Bounds on the charge dispersion of a superconducting island with Josephson energy −10 cos φ − 6 cos 3φ + 30 cos 4φ

A superconducting island has H = 4(n − g)² + V in units of its charging energy e²/2C, with V = −10 cos φ − 6 cos 3φ + 30 cos 4φ. The phase φ has period 2π, and n = −i d/dφ counts Cooper pairs, with no cut-off. The offset charge is g. Bound the charge dispersion, Δ, which is the ground energy at g = ½ minus that at g = 0.

Bounds, including derived ones, are rounded outwards (lower ones down, upper ones up). The relative width of Δ's interval comes from the printed numbers.

Gauging g away makes ψ periodic at g = 0 and antiperiodic at g = ½. Let E₀ be the lowest periodic level, and E₊ and E₋ the lowest even and odd antiperiodic ones, so that Δ = min(E₊, E₋) − E₀. In z = cos φ, V = 240z⁴ − 24z³ − 240z² + 8z + 30. Each of these states has the sign of a known function G, so μₜ = ∫zᵗ Gψ dφ are moments of a positive measure (Handy and Bessis). Write (H − E)Gh = GR, with primes for d/dz. Then ∫GRψ = 0 for h = zᵗ is their recursion, and their Hankel minors are nonnegative.
For E₀, with G = 1 and μ₀ = 1:
  R = (4z² − 4)h″ + 4zh′ + (240z⁴ − 24z³ − 240z² + 8z + 30 − E)h
  240μₜ₊₄ − 24μₜ₊₃ − 240μₜ₊₂ + 8μₜ₊₁ + [2(2t² + 15) − E]μₜ − 4t(t − 1)μₜ₋₂ = 0
  μ₄ = (−30 + E − 8μ₁ + 240μ₂ + 24μ₃)/240
  μ₅ = (−30 + E − 348μ₁ + 10Eμ₁ + 160μ₂ + 2424μ₃)/2400
  μ₆ = (−2230 + 101E − 1148μ₁ + 10Eμ₁ + 19560μ₂ + 100Eμ₂ + 4024μ₃)/24000
  μ₂μ₄ − μ₃² = (−30μ₂ + Eμ₂ − 8μ₁μ₂ + 240μ₂² + 24μ₂μ₃ − 240μ₃²)/240 ≥ 0
For E₊, with G = cos(φ/2) and μ₀ = 1:
  R = (4z² − 4)h″ + (8z − 4)h′ + (240z⁴ − 24z³ − 240z² + 8z + 31 − E)h
  240μₜ₊₄ − 24μₜ₊₃ − 240μₜ₊₂ + 8μₜ₊₁ + [(4t² + 4t + 31) − E]μₜ − 4tμₜ₋₁ − 4t(t − 1)μₜ₋₂ = 0
  μ₄ = (−31 + E − 8μ₁ + 240μ₂ + 24μ₃)/240
  μ₅ = (9 + E − 398μ₁ + 10Eμ₁ + 160μ₂ + 2424μ₃)/2400
  μ₆ = (−2291 + 101E − 398μ₁ + 10Eμ₁ + 18660μ₂ + 100Eμ₂ + 4024μ₃)/24000
  μ₂μ₄ − μ₃² = (−31μ₂ + Eμ₂ − 8μ₁μ₂ + 240μ₂² + 24μ₂μ₃ − 240μ₃²)/240 ≥ 0
For E₋, with G = sin(φ/2) and μ₀ = 1:
  R = (4z² − 4)h″ + (8z + 4)h′ + (240z⁴ − 24z³ − 240z² + 8z + 31 − E)h
  240μₜ₊₄ − 24μₜ₊₃ − 240μₜ₊₂ + 8μₜ₊₁ + [(4t² + 4t + 31) − E]μₜ + 4tμₜ₋₁ − 4t(t − 1)μₜ₋₂ = 0
  μ₄ = (−31 + E − 8μ₁ + 240μ₂ + 24μ₃)/240
  μ₅ = (−71 + E − 398μ₁ + 10Eμ₁ + 160μ₂ + 2424μ₃)/2400
  μ₆ = (−2371 + 101E − 1998μ₁ + 10Eμ₁ + 18660μ₂ + 100Eμ₂ + 4024μ₃)/24000
  μ₂μ₄ − μ₃² = (−31μ₂ + Eμ₂ − 8μ₁μ₂ + 240μ₂² + 24μ₂μ₃ − 240μ₃²)/240 ≥ 0

An h with R > 0 contradicts this, and so excludes E. For G = 1 and E = −8.5,
  h = −z⁸ − z⁷ + 3z⁶ + 3.3z⁵ − 2z⁴ − 1.75z³ − 0.23z² − z − 0.04
  h′ = −8z⁷ − 7z⁶ + 18z⁵ + 16.5z⁴ − 8z³ − 5.25z² − 0.46z − 1
  h″ = −56z⁶ − 42z⁵ + 90z⁴ + 66z³ − 24z² − 10.5z − 0.46
  R = −240z¹² − 216z¹¹ + 984z¹⁰ + 952z⁹ − 1581.7z⁸ − 1374.5z⁷ + 1264.7z⁶ + 794.57z⁵ − 509.4z⁴ − 155.255z³ + 85.065z² − 0.82z + 0.3
R is positive for −1 < z < 1, with minimum 0.044 at z ≈ 0.934. Here h changes sign at z ≈ −0.0403. Kept only where h < 0, so that hR < 0, the test function is a trial state of energy below E, so E₀ < −8.5.
For G = cos(φ/2) and E = −11.2,
  h = z⁸ − 2.1z⁶ − 0.3z⁵ + 0.5z⁴ + 0.16z³ + 0.71z² + 0.177z + 0.164
  h′ = 8z⁷ − 12.6z⁵ − 1.5z⁴ + 2z³ + 0.48z² + 1.42z + 0.177
  h″ = 56z⁶ − 63z⁴ − 6z³ + 6z² + 0.96z + 1.42
  R = 240z¹² − 24z¹¹ − 744z¹⁰ − 13.6z⁹ + 961.4z⁸ + 49.6z⁷ − 621.26z⁶ − 7.22z⁵ + 185.092z⁴ − 10.304z³ − 16.862z² + 0.6774z + 0.5328
R is positive for −1 < z < 1, with minimum 0.0071 at z ≈ 0.782. As h > 0 too, the local energy E + R/h exceeds E, and E₊ > −11.2 (Barta).
The table has the best bounds found as more moments are used, each with an exactly checked h. Diagonalization guides the search for E.

moments up to | E₀ | E₊ | E₋ | Δ | seconds
z⁴ | [−33.5, 46.4] | [−32.4, 47.2] | [−32.3, 47.4] | ≤ 80.7 | 0.2
z⁶ | [−31.9, 19.9] | [−31.8, 18.9] | [−27.7, 31.6] | ≤ 50.8 | 0.2
z⁸ | [−15.9, 5.7] | [−15.1, 0.1] | [−15.0, 8.1] | ≤ 16 | 0.2
z¹⁰ | [−14.9, −5.7] | [−14.8, −6.5] | [−10.8, −3.4] | ≤ 8.4 | 0.2
z¹² | [−11.5, −9.1] | [−11.10, −10.1] | [−7.7, −4.9] | ≤ 1.4 | 0.2
z¹⁶ | [−10.785, −10.692] | [−10.748, −10.715] | [−6.273, −6.17] | ≤ 0.07 | 0.3
z²⁰ | [−10.7402, −10.7382] | [−10.73102, −10.73034] | [−6.2320, −6.2302] | [0.00718, 0.00986] | 0.5
z²⁴ | [−10.739212, −10.739186] | [−10.7307031, −10.7306948] | [−6.231014, −6.230994] | [0.0084829, 0.0085172] | 0.6
z²⁸ | [−10.73919888, −10.73919866] | [−10.73069878, −10.73069871] | [−6.23100483, −6.23100469] | [0.00849988, 0.00850017] | 1

The last interval for Δ has a width of 3.4×10⁻⁵ times its midpoint. At g = ½ the ground state is even about φ = 0 in this gauge, and the first excitation energy lies in [4.49969388, 4.49969409].

The same method gives Δ as the capacitance is scaled, with V and the unit of energy kept. The factor 3 was not tried, as diagonalization gives too small a Δ there.

factor | Δ
0.5 | [0.161052, 0.161142]
1 | [0.00849988, 0.00850017]
2 | [0.000071888, 0.000071935]